Extinction rate of a population with infection, one-way infection, gap filling and erosion

Each site of an infinite chain is empty (0) or holds a particle (1). Strings of adjacent sites change as follows:
1 → 0 at rate 1
10 → 11 and 01 → 11 at rate 0.25 each
10 → 11 at rate 1
101 → 111 at rate 0.25
10 → 00 and 01 → 00 at rate 0.25 each
Bound the gap α above the empty state: the supremum of the rates at which the mean particle number decays exponentially from every finite start.

Bounds are rounded outwards (lower ones down, upper ones up). The percentage width comes from the printed bounds.

Let [w] count the occurrences of a pattern w, with * for any site, and let a prime denote the expected rate of change. Empty sites can be eliminated, as in [10] = [1] − [11]. Then
[1]′ = −[11] + 0.25[1*1] − 0.25[111]
[11]′ = 1.5[1] − 4[11] + 2[1*1] − 1.5[111]
[1*1]′ = 1.5[11] − 3[1*1] − [111] + 1.5[1**1] + 0.25[1*11] − 0.75[11*1] − 0.5[1111]
[111]′ = 1.5[11] + 1.75[1*1] − 6.75[111] + 1.5[1*11] + 0.5[11*1] − 1.5[1111]

Lower bounds. These equations need not close. It is enough to find a combination F, at least a multiple of the particle number, with F′ ≤ −γF in every finite configuration; then α ≥ γ.
- F = [1] has F′ = −[11] + 0.25[1*1] − 0.25[111]. On the configurations 1, 11, 101, 111, 1001, 1011, 1101, 1111, −F′/F is 0, 0.50, −0.13, 0.67, 0, 0.25, 0.25, 0.75. In general −F′ + 0.25F = 1.25[11] + 0.25[001] ≥ 0, which does not show decay.
- F = 10[1] − 3[11] = 7[1] + 3[01] has F′ = −4.5[1] + 2[11] − 3.5[1*1] + 2[111]. On the configurations 1, 11, 101, 111, 1001, 1011, 1101, 1111, −F′/F is 0.45, 0.41, 0.63, 0.46, 0.45, 0.56, 0.56, 0.48. In general −F′ − 0.41F = 0.015[1] + 0.385[010] + 3.5[101] + 1.115[111] ≥ 0, so α ≥ 0.41.
- F = 20[1] − 6[11] − 2[1*1] + [111] = 13[1] + 5[01] + 2[001] + [011] has F′ = −9[1] + 2.5[11] + 0.75[1*1] − 0.75[111] − 3[1**1] + [1*11] + 2[11*1] − 0.5[1111]. On the configurations 1, 11, 101, 111, 1001, 1011, 1101, 1111, −F′/F is 0.45, 0.46, 0.45, 0.47, 0.53, 0.50, 0.48, 0.48. In general −F′ − 0.45F = 0.2[11] + 0.15[101] + 0.45[111] + 3[1001] + 2[1011] + [1101] + 0.5[1111] ≥ 0, so α ≥ 0.45.

Upper bounds. Ending the process once its particles span more than 3 sites only speeds the decay. The shapes 1, 11, 101, 111 then have the generator G = [[−3,1.5,0,0], [2.5,−4,0,1.5], [3,0,−6.25,1.75], [0,2.5,1,−5]]. The vector f = (34, 46, 31, 36) has −Gf = (33, 45, 28.75, 34) ≤ 0.979f, so α ≤ 0.979. Widths 2, 4, 6, 9, 12 with f optimized give 1.50, 0.736, 0.556, 0.489, 0.4752 (the last in 4 s).

An F with F′ ≥ −γF likewise gives α ≤ γ. Linear programs over the patterns up to each length, verified in integers, give:
length | α ≥ | α ≤ | seconds
1 | fails (≈ −0.25) | 1.00 | 0.2
2 | 0.418 | 0.653 | 0.2
3 | 0.460 | 0.561 | 0.2
4 | 0.4687 | 0.519 | 0.2
5 | 0.4709 | 0.498 | 0.4
6 | 0.4715 | 0.487 | 0.7
8 | 0.4717 | 0.4766 | 10

So 0.4717 ≤ α ≤ 0.4752, a width of 0.74% of the upper bound. Of the lengths tried, 2 is the first to prove exponential extinction.